Rydberg blockade on an 8-site patch of the square lattice, at detuning Δ = 0

8 atoms sit on a square grid of spacing 1 (dots are empty):
  1  2  .
  3  4  .
  .  5  6
  .  7  8
A radius of 1.2 blockades 9 pairs: 1–2, 1–3, 2–4, 3–4, 4–5, 5–6, 5–7, 6–8, 7–8. No such pair may be doubly excited. In units of half the Rabi frequency, H = −Σ σˣᵢ − Δk on the allowed configurations, where k counts excited atoms and Δ = 0. Bound the lowest energy E₀.

Bounds, including those on Hψ/ψ, ⟨k⟩ and the cliques' levels, are rounded outwards (lower ones down, upper ones up). Widths come from the printed bounds.

Keeping the blockade only inside the cliques {1,3}, {2,4}, {5,6}, {7,8} enlarges the space, which can only lower the energy. Each clique is then a superatom whose drive grows as √size, with lowest level −√2 > −1.415, so E₀ ≥ −4×1.415 = −5.66.

Off-diagonal elements are ≤ 0, so E₀ ≥ min Hψ/ψ for any ψ > 0 (Barta). The N(k) configurations with k excitations leave at most F(k) atoms free to be excited. Take ψ = 0.71ᵏ. Then Hψ/ψ (last column) is lowest for an excited set that leaves the most free:
k | N | such a set | its free atoms | F | −k/0.71 − 0.71F ≥
0 | 1 | {} | {1…8} | 8 | −5.68
1 | 8 | {1} | {4…8} | 5 | −4.96
2 | 19 | {2,3} | {5,6,7,8} | 4 | −5.66
3 | 14 | {1,4,6} | {7} | 1 | −4.94
4 | 3 | {1,4,6,7} | {} | 0 | −5.64
So this ψ gives E₀ ≥ −5.68. From above, ψ = 0.65ᵏ weights the rows by N×0.4225ᵏ ≈ 1, 3.38, 3.39, 1.06, 0.0956. The unrounded weights give ⟨k⟩ ≥ 1.536, so E₀ ≤ −(2/0.65)⟨k⟩ ≤ −4.72.

Now let ψ be any function of k. Barta gives E₀ ≥ −5.3 if every ratio r(k) = ψ(k+1)/ψ(k) has F(k)r(k) ≤ 5.3 − k/r(k−1). Rounding each down:
  r(0) = 5.3/8 → 0.662
  r(1) = (5.3 − 1/0.662)/5 → 0.757
  r(2) = (5.3 − 2/0.757)/4 → 0.664
  r(3) = (5.3 − 3/0.664)/1 → 0.781
and finally 5.3 − 4/0.781 ≈ 0.18 ≥ 0. This is a tridiagonal eigenproblem with squared off-diagonals (k+1)F(k) = 8, 10, 12, 4. Rayleigh's upper bound replaces F(k) by its mean (k+1)N(k+1)/N(k), giving 8, 2²×19/8 ≈ 9.50, 3²×14/19 ≈ 6.63, 4²×3/14 ≈ 3.43.

Barta's and Rayleigh's bounds, each optimized separately, with parameters counted after symmetry and widths relative to the 4.7956 that driving provably gains:
  ψ(k), from the two tridiagonal eigenvalues (4 parameters): [−5.2916, −4.7482], 11%
  a factor per excited atom (3 parameters): [−5.6569, −4.7544], 19%
  × a function of k (6 parameters): [−5.2517, −4.7699], 10%
  × a factor per free atom (9 parameters): [−4.8402, −4.7945], 0.95%
  × pair factors at distance 2 in the blockade graph (10 parameters): [−4.8268, −4.7947], 0.67%
  eigenvector (all 45 configurations): [−4.7957, −4.7956]

Eigenvectors also give E₀ ≥ −4.4095 at Δ = −0.25 and −5.2309 at 0.25. By concavity in Δ, the ground state's ⟨k⟩ lies between 4(4.7956 − 4.4095) = 1.5444 and 4(5.2309 − 4.7956) = 1.7412.